Local-energy lower bounds in the M = 0⁻ sector of charges −3, −1, +4 with masses 1, 1, 2 in a plane

Particles 1, 2 and 3 have charges −3, −1, +4 and masses 1, 1, 2, and move in a continuous plane, with 1/r potentials. With ħ = 1,
H = p₁²/2 + p₂²/2 + p₃²/4 − 12/r₁ − 4/r₂ + 3/r₁₂,
where r₁ and r₂ are measured from particle 3 and p₃ = −p₁ − p₂.
The M = 0⁻ sector has angular momentum 0 and odd parity under reflection. It has no s orbitals, so its continuum starts at E∞ = −64/3, the 2p energy of the pair (1, 3), whose reduced mass is 2/3. Bound the bottom E₁ of its spectrum from below without knowing any higher level, with gaps relative to the binding energy B = E∞ − E₁.

Bounds and the final range are rounded outwards (lower ends down, upper ends up). Gaps come from the printed numbers.

Barta's inequality. Every function of the sector is A times a function of r₁, r₂, r₁₂, with A = x₁y₂ − y₁x₂. Take φ = N exp(−S) with N = A, which needn't be normalizable. Writing ψ = φf gives ⟨H⟩ = ∫ |φ|² Σᵢ|∇ᵢf|²/(2mᵢ) + ⟨Hφ/φ⟩, so E₁ is at least the infimum of the local energy Hφ/φ = V + Σᵢ(ΔᵢS − |∇ᵢS|² + 2∇ᵢS·∇ᵢN/N)/(2mᵢ), as the kinetic energy annihilates N. The poles of the potential V cancel if S's slope in each distance is exactly that pair's reduced mass times its attraction, divided by ½ (in a plane) plus the order of N's zero where that pair meets, here (2/3) × 12/1.5, (2/3) × 4/1.5 and −0.5 × 3/1.5. That gives S₀ = (16/3)r₁ + (16/9)r₂ − r₁₂ and, with θᵢ the angle at particle i,
Hφ/φ = −667/27 + (16/3) cos θ₁ + (16/9) cos θ₂ − (128/27) cos θ₃.
This is least on a straight line, since a stationary triangle would need all three cosines' coefficients to share a strict sign. With particle 1, 2 or 3 in the middle it is −33, −233/9 or −347/27, so E₁ ≥ −33. Dropping the repulsion and p₃² gives −320/9, which is worse. From above, 140 Hylleraas terms give E₁ ≤ −21.50680, which sets the scale B ≈ 0.1735.

Cubic corrections. Take S = S₀ + P/(ℓ² + r₁² + r₂²) with ℓ = 0.3, where the cubic P leaves those slopes unchanged wherever two particles meet. Hφ/φ is concave in P, so the best P solves a convex problem. Its terms were dropped one at a time, always the one least missed on a sample of triangles. The table admits them in the reverse order, and gives the best bound so far:
term added | E₁ ≥ | gap/B
r₂(r₁² − r₁₂²) | −33 | 66
r₁² | −31.32 | 57
[r₁r₂(r₁ + r₂ − r₁₂) + r₁₂(r₁² + r₂²)/2] | −31.04 | 55
r₁³ | −26.97 | 31
r₁(r₂² − r₁₂²) | −24.88 | 19
r₁₂³ | −23.76 | 13
r₂³ | −23.1 | 9.2
r₂² | −22.63 | 6.5
r₁₂(r₁² − r₂²) | −22.57 | 6.1
r₁₂² | −22.55 | 6.0
With all the terms, ℓ = 0.7 gives −22.71, ℓ = 2 gives −24.47 and ℓ = 6 gives −28.47.

Certificates. Clearing denominators turns Hφ/φ − E into a polynomial of degree 11, and its Bernstein coefficients are checked to be nonnegative on boxes of size and shape that cover all triangles, however large. With P's coefficients rounded, which can cost a little,
P = 0.24r₁² − 1.1r₁³ − 0.79r₂(r₁² − r₁₂²) + 0.71[r₁r₂(r₁ + r₂ − r₁₂) + r₁₂(r₁² + r₂²)/2] proves E₁ ≥ −27.06;
P = 0.306r₁² − 1.68r₁³ − 0.731r₁(r₂² − r₁₂²) − 0.492r₂(r₁² − r₁₂²) + 1.03[r₁r₂(r₁ + r₂ − r₁₂) + r₁₂(r₁² + r₂²)/2] proves E₁ ≥ −24.9;
P = 0.88r₁² + 0.52r₂² − 1.6r₁³ − 0.54r₂³ − 0.34r₁₂³ − 0.67r₁(r₂² − r₁₂²) − r₂(r₁² − r₁₂²) + 0.95[r₁r₂(r₁ + r₂ − r₁₂) + r₁₂(r₁² + r₂²)/2] proves E₁ ≥ −22.65. On a few triangles, the local energy of S₀ compares as follows with that for the last P, whose three parts use the unrounded slopes:
r₁, r₂, r₁₂ | Hφ/φ for S₀ | S's three slopes | V | terms linear in S | quadratic term | Hφ/φ
0.1, 0.2, 0.2 | −23.0 | 6.03, 2.61, −0.495 | −125.0 | 158.4 | −32.7 | 0.7
0.1, 0.2, 0.3 | −12.9 | 6.12, 2.89, −0.478 | −130.00 | 169.31 | −21.45 | 17.86
0.1, 0.5, 0.6 | −12.9 | 5.51, 1.80, 0.112 | −123.0 | 131.5 | −21.1 | −12.6
0.2, 0.1, 0.1 | −25.9 | 5.99, 2.17, −0.705 | −70.0000 | 92.4634 | −34.7166 | −12.2532
0.2, 0.3, 0.4 | −18.3 | 5.56, 2.23, −0.142 | −65.83 | 73.97 | −24.60 | −16.46
0.4, 0.5, 0.1 | −33.0 | 4.88, 1.72, −0.704 | −8.0 | 14.0 | −27.0 | −21.0
0.5, 0.2, 0.4 | −23.4 | 4.24, 2.06, −0.191 | −36.5 | 39.3 | −18.9 | −16.1
0.6, 0.8, 1 | −20.1 | 4.27, 1.56, 0.287 | −22.00 | 18.84 | −16.66 | −19.82

What holds the cubic bound down at ℓ = 0.3. The dual optimum (uncertified) is a distribution over the triangles where Hφ/φ is least. Each row merges nearby triangles and shows the heaviest:
weight | r₁, r₂, r₁₂
42% | 0.305, 0.672, 0.792
40% | infinitely large, as ≈ 0 : 1.00 : 1.00 (flat)
9% | infinitely large, as 1.00 : 1.00 : ≈ 0 (flat)
5% | 0.251, 0.281, 0.030 (flat)
2% | ≈ 0, 1.32, 1.32 (flat)
2% | 0.399, ≈ 0, 0.399 (flat)
< 1% | all others

Higher degrees. Take S = S₀ + P/(ℓ² + r₁² + r₂²)ⁿ, with P of degree 2n + 1 and ℓ from a coarse scan:
n | coefficients | ℓ | E₁ ≥ | gap/B | seconds
1 | 10 | 0.3 | −22.55 | 6.0 | 1
2 | 40 | 0.5 | −21.5433 | 0.21 | 8
3 | 98 | 0.7 | −21.5104 | 0.021 | 50
So −21.5104 ≤ E₁ ≤ −21.50680. The binding energy lies between 0.17346 and 0.17707.